Certifying the spin gap of indole in the Hubbard model

The molecule is C₈H₇N, with the SMILES c1ccc2[nH]ccc2c1. Its nine heavy atoms, numbered in that order, have one π orbital each, and the 10 bonds are 1–2–…–9, 1–9 and 4–8. The Hamiltonian is H = −t Σ hᵢⱼ + Σ εᵢnᵢ + U Σ nᵢ↑nᵢ↓, where hᵢⱼ = Σσ (c†ᵢσ cⱼσ + h.c.) hops along a bond. Here t = 1 and U = 2, so energies are in units of t. The site energy εᵢ is −2.5 on nitrogen 5, and 0 elsewhere.

For 10 π electrons in this finite lattice model, E(S) is the lowest energy with total spin S. Which spin lies lowest, and by how much?

Bounds are rounded outwards (lower ones down, upper ones up). Gaps and percentages come from the rounded numbers.

The Hückel levels are −3.269, −1.950, −1.356, −0.888, −0.615, 0.834, 1.123, 1.470 and 2.154, so 10 free electrons close a shell below a gap of 1.449. Atom by atom, the frontier orbitals are (0.01, −0.38, −0.24, 0.23, 0.16, −0.53, −0.48, 0.23, 0.39) at −0.615 and (0.10, 0.39, −0.43, −0.03, 0.16, −0.51, 0.26, 0.29, −0.47) at 0.834. The table has the first four of the five possible spins.

S | multiplets | free electrons | E(S) ≤ (Lanczos vector)
0 | 5,292 | −16.16 | −10.887
1 | 7,560 | −14.71 | −9.793
2 | 2,700 | −12.70 | −8.343
3 | 315 | −9.87 | −6.444

The trial states suggest Δ = E(1) − E(0) ≈ 1.094, but a positive lower bound on Δ needs a lower bound on E(1) above −10.887. We minimize ⟨H⟩ over moments for which ⟨A†B⟩ is a positive semidefinite matrix, and verify the dual solution in interval arithmetic. The sector enters as ⟨A†Z⟩ = 0 for Z = Σnᵢ − 10 and the total Sᶻ − S and S⁺, which annihilate a multiplet's top state. Rung 0 draws A and B from 1, cᵢσ, nᵢ, nᵢ↑nᵢ↓, cᵢ↑cᵢ↓ and the spins Sᵢ, and each later rung adds a family, all together with adjoints, spin-rotated images and i ↔ j.

rung | added | moments | seconds | E(0) ≥ | E(1) ≥ | Δ ≥ | Δ ≤
0 | – | 270 and 495 | 0.4 | −14.156 | −12.700 | −1.813 | 4.363
1 | nᵢ↓cᵢ↑ on the 9 atoms | 378 and 711 | 0.6 | −11.162 | −10.318 | 0.569 | 1.369
2 | Sᶻᵢcⱼ↑ + S⁻ᵢcⱼ↓ on the 10 bonds | 825 and 1644 | 4.0 | −11.006 | −10.014 | 0.873 | 1.213
3 | c†ᵢσ cⱼσ′ and cᵢσ cⱼσ′ on the 10 bonds | 1297 and 2907 | 17 | −10.998 | −10.005 | 0.882 | 1.205
4 | nᵢcⱼ↑ on the 10 bonds | 1974 and 4287 | 46 | −10.983 | −9.973 | 0.914 | 1.190

Rung 1 is the first to prove Δ > 0, and the last bracket is 25% as wide as the expected gap. For the other spins, rung 1 without the condition on S⁺ gives E(S) ≥ −8.761 for all S ≥ 2. So the ground state is a singlet, and these bounds put every other spin at least 0.914 higher. The differences of each rung's two lower bounds, 0.844, 0.992, 0.993 and 1.010 from rung 1 on, are only estimates. At rung 2, a rotation-invariant mixture with only ⟨S²⟩ ≥ 2 has 825 moments and gives E(1) ≥ −11.006, a loss of 0.992. Keeping Sᶻ = 1 but dropping the condition on S⁺ gives −10.015, a loss of 0.001.

Some uncertified moments at rung 4, beside the trial states', are:

moment | S = 0, optimum | S = 0, trial | S = 1, optimum | S = 1, trial
⟨Sᶻ₁⟩ | 0.000 | 0.000 | 0.042 | −0.005
⟨Sᶻ₂⟩ | 0.000 | 0.000 | 0.125 | 0.143
⟨Sᶻ₃⟩ | 0.000 | 0.000 | 0.154 | 0.161
⟨Sᶻ₄⟩ | 0.000 | 0.000 | 0.044 | 0.009
⟨Sᶻ₅⟩ | 0.000 | 0.000 | 0.037 | 0.032
⟨Sᶻ₆⟩ | 0.000 | 0.000 | 0.222 | 0.253
⟨Sᶻ₇⟩ | 0.000 | 0.000 | 0.132 | 0.140
⟨Sᶻ₈⟩ | 0.000 | 0.000 | 0.035 | 0.029
⟨h₁₂⟩ | 1.192 | 1.185 | 1.248 | 1.323
⟨h₁₉⟩ | 1.321 | 1.342 | 1.042 | 1.065
⟨h₂₃⟩ | 1.302 | 1.328 | 0.914 | 0.806
⟨h₃₄⟩ | 1.150 | 1.142 | 1.120 | 1.205
⟨h₄₅⟩ | 0.777 | 0.775 | 0.729 | 0.700
⟨h₄₈⟩ | 1.077 | 1.103 | 0.983 | 1.012
⟨h₅₆⟩ | 0.817 | 0.813 | 0.794 | 0.783
⟨h₆₇⟩ | 1.501 | 1.529 | 0.931 | 0.864
electrons per orbital at −0.888 | 1.922 | 1.944 | 1.753 | 1.840
electrons per orbital at −0.615 | 1.888 | 1.927 | 1.219 | 1.138
electrons per orbital at 0.834 | 0.119 | 0.076 | 0.812 | 0.897
electrons per orbital at 1.123 | 0.076 | 0.058 | 0.201 | 0.125